Torsional levels of acrylamide

Let φ be the O–C–C–C dihedral angle of acrylamide (SMILES C=CC(N)=O). In cm⁻¹, on 2π-periodic functions,

H = −(d/dφ)F(d/dφ) + V, F = 1.85 − 0.09 cos φ + 0.16 cos 2φ,
V = 806 − 50 cos φ − 615 cos 2φ − 206 cos 3φ + 108 cos 4φ − 43 cos 5φ.

V was fitted to MP2/def2-TZVP energies along a relaxed scan (rms error 20 cm⁻¹), and F to the inverse reduced moment of inertia; the rounded numbers define H. Let E₀ < E₁ < … be the levels whose states are even in φ. Bound the ground level E₀ and the spacings above it, and find what they prove about the shape of acrylamide. All claims are about this model, not about experiment.

Bounds, including derived ones, the tabulated min U and any figure marked "at least", are rounded outwards (lower ones down, upper ones up). Percentages come from the printed numbers.

Between 0° and 180°, V peaks at 85° (1543.9) and 180° (598.0). The well at 0° has V = 0.00 and V″ = 3711.0, so its harmonic quantum is √(2·1.9200·3711.0) = 119.37 and its harmonic ground level 59.69. The well at 149° has V = 449.98 and V″ = 3166.8, so its harmonic quantum is √(2·2.0016·3166.8) = 112.59 and its harmonic ground level 506.28.

For any S(φ), Barta's inequality with exp S gives E₀ ≥ min U, where U = V − (FS′)′ − FS′². A cosine series S makes U a polynomial in cos φ, whose minimum is checked by Sturm's theorem.

S = 22.6 cos φ gives U ≈ 354.0 + 1.5 cos φ − 185.4 cos 2φ − 212.1 cos 3φ + 128.4 cos 4φ − 43.0 cos 5φ, with the minima 43.4 at 0° and 43.5 at 136°.

S = 25.626 cos φ + 1.228 cos 2φ gives a U with the minima 58.5999 at 8° and 58.6802 at 134°.

S = 26.13377 cos φ + 1.330144 cos 2φ − 0.10038 cos 3φ gives a U with the minima 58.65778 at 0°, 58.65782 at 13° and 58.65798 at 133°.

cosines in S | best min U found | distance to the upper bound 58.663613, relative to the zero-point energy 58.7 | time
1 | 43.3 | 26% | 70 ms
2 | 58.599 | 0.11% | 100 ms
3 | 58.6577 | 0.010% | 200 ms
4 | 58.663562 | 8.7×10⁻⁵% | 300 ms

Excited levels need another argument. Keep cos mφ for m ≤ M. Within the omitted waves H ≥ 1.68m², and only the first 5 of them couple back, so a finite matrix bounds every level from below. That floor passes E₃ only from m ≈ √(502.0/1.68) = 17.3. The upper ends are Ritz values, and the results after this table use M = 36. Rows that would repeat the one above are left out.

M | E₀ | E₃ | time
6 | [−113, 92] | [149, 633] | 7 ms
12 | [50.8, 59.6] | [353, 587] | 10 ms
18 | [58.6588, 58.6667] | [502.0, 507.3] | 10 ms
24 | [58.663611, 58.663614] | [502.013561, 502.013567] | 20 ms
30 | [58.663612, 58.663613] | [502.013564, 502.013565] | 30 ms

In this table Barta's bound with 4 cosines is passed at M = 24. The lowest harmonic level, 59.69, is too high by at least 1.0.

With E₁ in [286.7565, 286.7566], the spacing E₁ − E₀ is 228.09 to 228.10. The same truncation works in the other sector, where the bounds are subtracted before rounding. Among sin mφ, the lowest level is 115.81 to 115.82 above E₀. E₀ is about 539.3 below the lowest peak, at 180°.

Which levels belong to the well at 149°? A Ritz vector's residual, over the certified distance to the neighbouring levels, bounds the error in any probability (Davis–Kahan), here by 0.0008. The weights from 85° to 180°, with its symmetric images, are:

level | energy | weight
E₀ | [58.663612, 58.663613] | ≤ 0.001
E₁ | [286.7565, 286.7566] | ≤ 0.001
E₂ | [500.8690, 500.8691] | ≤ 0.001
E₃ | [502.013564, 502.013565] | ≥ 0.999

So E₃ is the first of these levels to lie mostly in that range, and it is below the well's rim, 1543.9. That conformer of acrylamide is 443.34 to 443.35 cm⁻¹ above the ground level. Against the well at 0°, the minima alone would say 449.98, and the harmonic levels 446.59.

Gaps and ratios use the printed bounds unless stated. Intermediate decimals and uncertified values are each rounded from full precision.